Handy–Bessis bounds for the asymmetric double well 2x⁶ + 0.5x⁵ + 5x³ − 4x

A particle on the whole line has H = ½p² + V, with V = 2x⁶ + 0.5x⁵ + 5x³ − 4x and ħ = m = 1. V has a local minimum of −1.33 at x ≈ 0.486; a local minimum of 0.453 at x ≈ −1.06; a local maximum of 1.40 at x ≈ −0.537. Bound the lowest level, E₀.

Bounds, including derived ones, are rounded outwards (lower ones down, upper ones up). Widths come from the printed numbers.

The lowest state has no node, so μₜ = ∫xᵗψ dx are the moments of a positive measure. For a test function h, (H − E)h = R with
  R = −0.5h″ + (2x⁶ + 0.5x⁵ + 5x³ − 4x − E)h.
At E = E₀, ∫Rψ dx = 0. Taking h = xᵗ gives
  2μₜ₊₆ + 0.5μₜ₊₅ + 5μₜ₊₃ − 4μₜ₊₁ − Eμₜ − 0.5t(t − 1)μₜ₋₂ = 0
With μ₀ = 1, in terms of E, μ₁, μ₂, μ₃, μ₄ and μ₅,
  μ₆ = 0.5E + 2μ₁ − 2.5μ₃ − 0.25μ₅
  μ₇ = (−2E − 8μ₁ + 8Eμ₁ + 32μ₂ + 10μ₃ − 40μ₄ + μ₅)/16
  μ₈ = (32 + 2E + 8μ₁ − 8Eμ₁ − 32μ₂ + 32Eμ₂ + 118μ₃ + 40μ₄ − 161μ₅)/64
  μ₉ = (−32 − 322E − 904μ₁ + 8Eμ₁ + 32μ₂ − 32Eμ₂ + 1482μ₃ + 128Eμ₃ + 472μ₄ + 321μ₅)/256

Their Hankel matrix must be positive. For instance,
  μ₄μ₆ − μ₅² = 0.5Eμ₄ + 2μ₁μ₄ − 2.5μ₃μ₄ − 0.25μ₄μ₅ − μ₅² ≥ 0
Where that fails, some h has R > 0, which the integral above forbids at E₀. At E = 0,
  h = x⁶ + 3x⁵ − x⁴ − 8x³ − 2x² + 5x + 6.7
  h″ = 30x⁴ + 60x³ − 12x² − 48x − 4
  R = 2x¹² + 6.5x¹¹ − 0.5x¹⁰ − 11.5x⁹ + 7x⁸ − 36.1x⁶ − 2.65x⁵ + 42x⁴ + 11.5x³ − 14x² − 2.8x + 2
R is positive, with minimum 0.18 at x ≈ −0.724. As h > 0 too, the local energy E + R/h exceeds E, and E₀ > 0 (Barta).
At E = 0.8,
  h = x⁸ + 2x⁷ − 4x⁶ − 10x⁵ + 2.7x⁴ + 17x³ + 9x² − 9.3x − 11.8
  h″ = 56x⁶ + 84x⁵ − 120x⁴ − 200x³ + 32.4x² + 102x + 18
  R = 2x¹⁴ + 4.5x¹³ − 7x¹² − 17x¹¹ + 10.4x¹⁰ + 11.35x⁹ − 32.3x⁸ + 13.8x⁷ + 71.95x⁶ − 5.7x⁵ − 56.66x⁴ − 8.6x³ + 13.8x² + 3.64x + 0.44
R is positive, with minimum 0.036 at x ≈ 0.776. Here h changes sign at x ≈ −1.41 and 1.24. Kept only where h < 0, so that hR < 0, the test function is a trial state of energy below E, so E₀ < 0.8.
The table has the best bounds found as more moments are used, each with an exactly checked h. Diagonalization guides the search for E. The interval's width is relative to the first excitation energy, E₁ − E₀ ≈ 2.17.

moments up to | matrix size | E₀ | width | seconds
x⁶ | 4 | ≥ −1.4 | — | 0.02
x⁸ | 5 | ≥ −1.4 | — | 0.02
x¹⁰ | 6 | ≥ −0.8 | — | 0.03
x¹² | 7 | [0.13, 2.0] | 0.86 | 0.05
x¹⁴ | 8 | [0.21, 0.77] | 0.26 | 0.05
x¹⁶ | 9 | [0.52, 0.76] | 0.11 | 0.05
x²⁰ | 11 | [0.582, 0.606] | 0.011 | 0.09
x²⁴ | 13 | [0.5971, 0.6005] | 0.0016 | 0.1
x²⁸ | 15 | [0.59827, 0.59868] | 1.9×10⁻⁴ | 0.1
x³² | 17 | [0.598452, 0.598499] | 2.2×10⁻⁵ | 0.2
x⁴⁰ | 21 | [0.5984777, 0.5984790] | 6.0×10⁻⁷ | 0.3

Any positive factor may multiply both the measure and the test function, which changes the recursion. With moments up to x¹⁶, and factors scaled to the diagonalized state's size:

factor | E₀ | width
exp(−0.5x²) | [0.53, 0.640] | 0.051
exp(−x²) | [0.575, 0.612] | 0.017
exp(−3x²) | [0.584, 0.624] | 0.018
exp(−0.4x⁴) | [0.573, 0.67] | 0.045
exp(−x⁴) | ≤ 0.648 | —
exp(−2x⁴) | ≤ 0.69 | —

With the factor exp(−x²),
  R = −0.5h″ + 2xh′ + (2x⁶ + 0.5x⁵ + 5x³ − 2x² − 4x + 1 − E)h
  2μₜ₊₆ + 0.5μₜ₊₅ + 5μₜ₊₃ − 2μₜ₊₂ − 4μₜ₊₁ + [(2t + 1) − E]μₜ − 0.5t(t − 1)μₜ₋₂ = 0
At E = 0.3,
  h = x⁶ − 3x⁴ − 6x³ + 5x² + 6x + 7.8
  h′ = 6x⁵ − 12x³ − 18x² + 10x + 6
  h″ = 30x⁴ − 36x² − 36x + 10
  R = 2x¹² + 0.5x¹¹ − 6x¹⁰ − 8.5x⁹ + 5x⁸ − 4.5x⁷ + 7.3x⁶ + 52.9x⁵ + 2.9x⁴ − 33.2x³ + 1.9x² + 3x + 0.46
R is positive, with minimum 0.16 at x ≈ −0.159. Also h > 0, so E₀ > 0.3.
At E = 1,
  h = x⁴ + 1.5x³ − 0.2x² − 1.3x − 1.8
  h′ = 4x³ + 4.5x² − 0.4x − 1.3
  h″ = 12x² + 9x − 0.4
  R = 2x¹⁰ + 3.5x⁹ + 0.35x⁸ + 2.3x⁷ + 1.25x⁶ − 8.9x⁵ − 4.1x⁴ + 3.4x³ + 2x² + 0.1x + 0.2
R is positive, with minimum 0.20 at x ≈ −0.0269. Here h changes sign at x ≈ −1.57 and 1.10, so E₀ < 1.

moments up to | E₀ with this factor | width | seconds
x⁶ | ≥ −1.1 | — | 0.01
x⁸ | [−0.2, 2.2] | 1.1 | 0.02
x¹⁰ | [0.009, 0.86] | 0.39 | 0.03
x¹² | [0.39, 0.83] | 0.20 | 0.04
x¹⁴ | [0.54, 0.72] | 0.083 | 0.03
x¹⁶ | [0.575, 0.612] | 0.017 | 0.04
x²⁰ | [0.5966, 0.6014] | 0.0022 | 0.06
x²⁴ | [0.59804, 0.59897] | 4.3×10⁻⁴ | 0.08
x²⁸ | [0.59840, 0.59855] | 6.9×10⁻⁵ | 0.1
x³² | [0.598470, 0.598487] | 7.8×10⁻⁶ | 0.2
x⁴⁰ | [0.59847822, 0.59847846] | 1.1×10⁻⁷ | 0.3

E₀ is concave in the coefficient of x⁶ in V, with slope ⟨x⁶⟩. The same method gives E₀ ≥ 0.5869193 at 1.9 and E₀ ≥ 0.6092497 at 2.1. The chords to E₀ ≤ 0.59847846 at 2 put ⟨x⁶⟩ in [0.1077, 0.1156], and diagonalization gives 0.1113.

Perturbation theory about the oscillator 2x², whose lowest state is exp(−x²), multiplies that state by 1 + h₁ + h₂ + …, with
  h₁ = (300x + 15x² − 440x³ − 150x⁴ − 24x⁵ − 80x⁶)/480
Its partial sums, of the terms as rounded, compare with the best bounds on E₀ as follows.

order | energy term | sum | (sum − nearer bound)/(E₁ − E₀)
0 and 1 | 31/32 ≈ 0.969 | 0.969 | 0.17
2 | −14317/8192 ≈ −1.748 | −0.779 | −0.63
3 | ≈ 23.090 | 22.311 | 10

Let E* be the lowest level for V = 2x⁶ + 0.25x⁵ + 5x³ − 4x. With test functions exp(−x²) h,
  R = −0.5h″ + 2xh′ + (2x⁶ + 0.25x⁵ + 5x³ − 2x² − 4x + 1 − E)h
  2μₜ₊₆ + 0.25μₜ₊₅ + 5μₜ₊₃ − 2μₜ₊₂ − 4μₜ₊₁ + [(2t + 1) − E]μₜ − 0.5t(t − 1)μₜ₋₂ = 0
  μ₆ = −0.5 + 0.5E + 2μ₁ + μ₂ − 2.5μ₃ − 0.125μ₅
  μ₇ = (4 − 4E − 112μ₁ + 32Eμ₁ + 120μ₂ + 84μ₃ − 160μ₄ + μ₅)/64
  μ₈ = (252 + 4E + 112μ₁ − 32Eμ₁ − 1400μ₂ + 256Eμ₂ + 940μ₃ + 672μ₄ − 1281μ₅)/512
At E = −0.3,
  h = x⁴ + 60x² + 80x + 80
  h′ = 4x³ + 120x + 80
  h″ = 12x² + 120
  R = 2x¹⁰ + 0.25x⁹ + 120x⁸ + 180x⁷ + 178x⁶ + 316x⁵ + 289.3x⁴ − 168x² − 56x + 44
R is positive, with minimum 4.8 at x ≈ 0.452. Also h > 0, so E* > −0.3.
At E = 1,
  h = x⁴ + 1.4x³ − 0.2x² − 1.4x − 2
  h′ = 4x³ + 4.2x² − 0.4x − 1.4
  h″ = 12x² + 8.4x − 0.4
  R = 2x¹⁰ + 3.05x⁹ − 0.05x⁸ + 2.15x⁷ + 0.65x⁶ − 8.3x⁵ − 4.2x⁴ + 2x³ + 2.8x² + x + 0.2
R is positive, with minimum 0.084 at x ≈ −0.289. Here h changes sign at x ≈ −1.50 and 1.15, so E* < 1.
Moments up to x⁴⁰ put E* in [0.59091378, 0.59091395], and E* − E₀ in [−0.00756468, −0.00756427].